A donor with 43 nuclei, in a field

An electron spin 1/2 has H = 700 Sᶻ + Σ A S·I (model values, MHz) with 1 × ⁷⁵As (I = 3/2, A = 30), 6 × ²⁹Si (I = 1/2, A = 15), 12 × ²⁹Si (I = 1/2, A = 10) and 24 × ²⁹Si (I = 1/2, A = 3). Bound the lowest energy E at M = Sᶻ + Σ Iᶻ = −14, 0 and 11.

Bounds are rounded outwards (lower ones down, upper ones up), and the pieces' minima and the coefficients in Hψ/ψ are rounded down. Gains and percentages come from the printed bounds.

A star of bonds has no sign problem, so by Perron–Frobenius each group's total spin K is maximal in the lowest state, K = (3/2, 3, 6, 12). Give each a piece A S·K + βSᶻ − μm, with m = Sᶻ + Kᶻ. These sum to H − μM if Σβ = 700 + 3μ, and then E ≥ μM + the sum of their minima. Their lower Breit–Rabi levels are −A/4 − μm − ½√(A²(K+½)² + 2Aβm + β²), or AK/2 ± β/2 − μm in the stretched states m = ±(K+½). With μ = 0, β = (294, 190, 160, 56) gives E ≥ −171.571 − 118.974 − 111.387 − 46.593 = −448.525 at every M.

Barta's bound is E ≥ min Hψ/ψ for any ψ > 0, with the off-diagonal elements made negative. View a group as 2K qubits with n up, and take ψ = Π zⁿ. To the diagonal energy, flip-flops add −Σ|A|z(2K − n)/2 with the electron up, and −Σ|A|n/(2z) with it down.

M = −14. The basis state Sᶻ = −1/2, Kᶻ = (3/2, 3, −6, −12) gives E ≤ −(700 + 30×3/2 + 15×3 − 10×6 − 3×12)/2 = −347. With μ = −6.7 the minima are:
  A = 30, β = 217, at m = 1: −7.5 + 6.7 − ½√(60² + 13020 + 217²) ≥ −127.004
  A = 15, β = 204, at m = 3/2: −3.75 + 10.05 − ½√(52.5² + 9180 + 204²) ≥ −109.407
  A = 10, β = 219, at m = −11/2: −2.5 − 36.85 − ½√(65² − 24090 + 219²) ≥ −123.160
  A = 3, β = 39.9, at m = −25/2 (stretched): 18 − 19.95 − 83.75 ≥ −85.700
So E ≥ −127.004 − 109.407 − 123.160 − 85.700 + 93.8 = −351.471. With z = (6.2, 5.9, 1.3, 0.21), Hψ/ψ is at least:
  electron up, Σn = 8: −373.06 + 108n₁ + 51.75n₂ + 11.5n₃ + 1.815n₄, least at (0, 0, 0, 8): −358.54
  electron down, Σn = 9: −257 − 17.42n₁ − 8.772n₂ − 8.847n₃ − 8.643n₄, least at (3, 0, 6, 0): −362.342
So E ≥ −362.342 by Barta. Diagonalizing 280 states certifies [−348.7206, −348.7205], with ⟨Kᶻ⟩ ≈ (1.49, 2.88, −5.87, −12.00).

M = 0. The basis state Sᶻ = −1/2, Kᶻ = (3/2, 3, 6, −10) gives E ≤ −(700 + 30×3/2 + 15×3 + 10×6 − 3×10)/2 = −410. With μ = −1.9 the minima are:
  A = 30, β = 255, at m = 1: −7.5 + 1.9 − ½√(60² + 15300 + 255²) ≥ −150.450
  A = 15, β = 163, at m = 5/2: −3.75 + 4.75 − ½√(52.5² + 12225 + 163²) ≥ −100.920
  A = 10, β = 133.3, at m = 11/2: −2.5 + 10.45 − ½√(65² + 14663 + 133.3²) ≥ −87.780
  A = 3, β = 143, at m = −21/2: −0.75 − 19.95 − ½√(37.5² − 9009 + 143²) ≥ −77.371
So E ≥ −150.450 − 100.920 − 87.780 − 77.371 = −416.521. With z = (4.78, 4.78, 4.78, 4.78), Hψ/ψ is at least:
  electron up, Σn = 22: −632.08 + 86.7n₁ + 43.35n₂ + 28.9n₃ + 8.67n₄, least at (0, 0, 0, 22): −441.34
  electron down, Σn = 23: −257 − 18.139n₁ − 9.07n₂ − 6.047n₃ − 1.814n₄, least at (3, 6, 12, 2): −442.029
So E ≥ −442.029 by Barta. Diagonalizing 728 states certifies [−411.80036, −411.80035], with ⟨Kᶻ⟩ ≈ (1.50, 3.00, 5.99, −9.99).

M = 11. The basis state Sᶻ = −1/2, Kᶻ = (3/2, 3, 6, 1) gives E ≤ −(700 + 30×3/2 + 15×3 + 10×6 + 3×1)/2 = −426.5. With μ = −1.45 the minima are:
  A = 30, β = 235, at m = 1: −7.5 + 1.45 − ½√(60² + 14100 + 235²) ≥ −141.074
  A = 15, β = 149, at m = 5/2: −3.75 + 3.625 − ½√(52.5² + 11175 + 149²) ≥ −95.168
  A = 10, β = 122, at m = 11/2: −2.5 + 7.975 − ½√(65² + 13420 + 122²) ≥ −84.704
  A = 3, β = 189.65, at m = 1/2: −0.75 + 0.725 − ½√(37.5² + 568.95 + 189.65²) ≥ −97.419
So E ≥ −141.074 − 95.168 − 84.704 − 97.419 − 15.95 = −434.315. With z = (6.4, 7.2, 11, 40), Hψ/ψ is at least:
  electron up, Σn = 33: −2455 + 111n₁ + 61.5n₂ + 60n₃ + 61.5n₄, least at (0, 6, 12, 15): −443.5
  electron down, Σn = 34: −257 − 17.344n₁ − 8.542n₂ − 5.455n₃ − 1.538n₄, least at (3, 6, 12, 13): −445.738
So E ≥ −445.738 by Barta. Diagonalizing 448 states certifies [−428.5824, −428.5823], with ⟨Kᶻ⟩ ≈ (1.50, 2.99, 5.98, 1.03).

Each bound's distance from the upper end of E's enclosure, relative to that end's gain below the basis state. The last two bounds optimize a log ψ that is quadratic in the n's:
M | gain | pieces | Barta | quadratic, lower | quadratic, upper
−14 | 1.7205 | 160% | 792% | −349.10 (22%) | −348.7159 (0.27%)
0 | 1.80035 | 262% | 1679% | −413.38 (88%) | −411.79955 (0.044%)
11 | 2.0823 | 275% | 824% | −430.09 (72%) | −428.5803 (0.096%)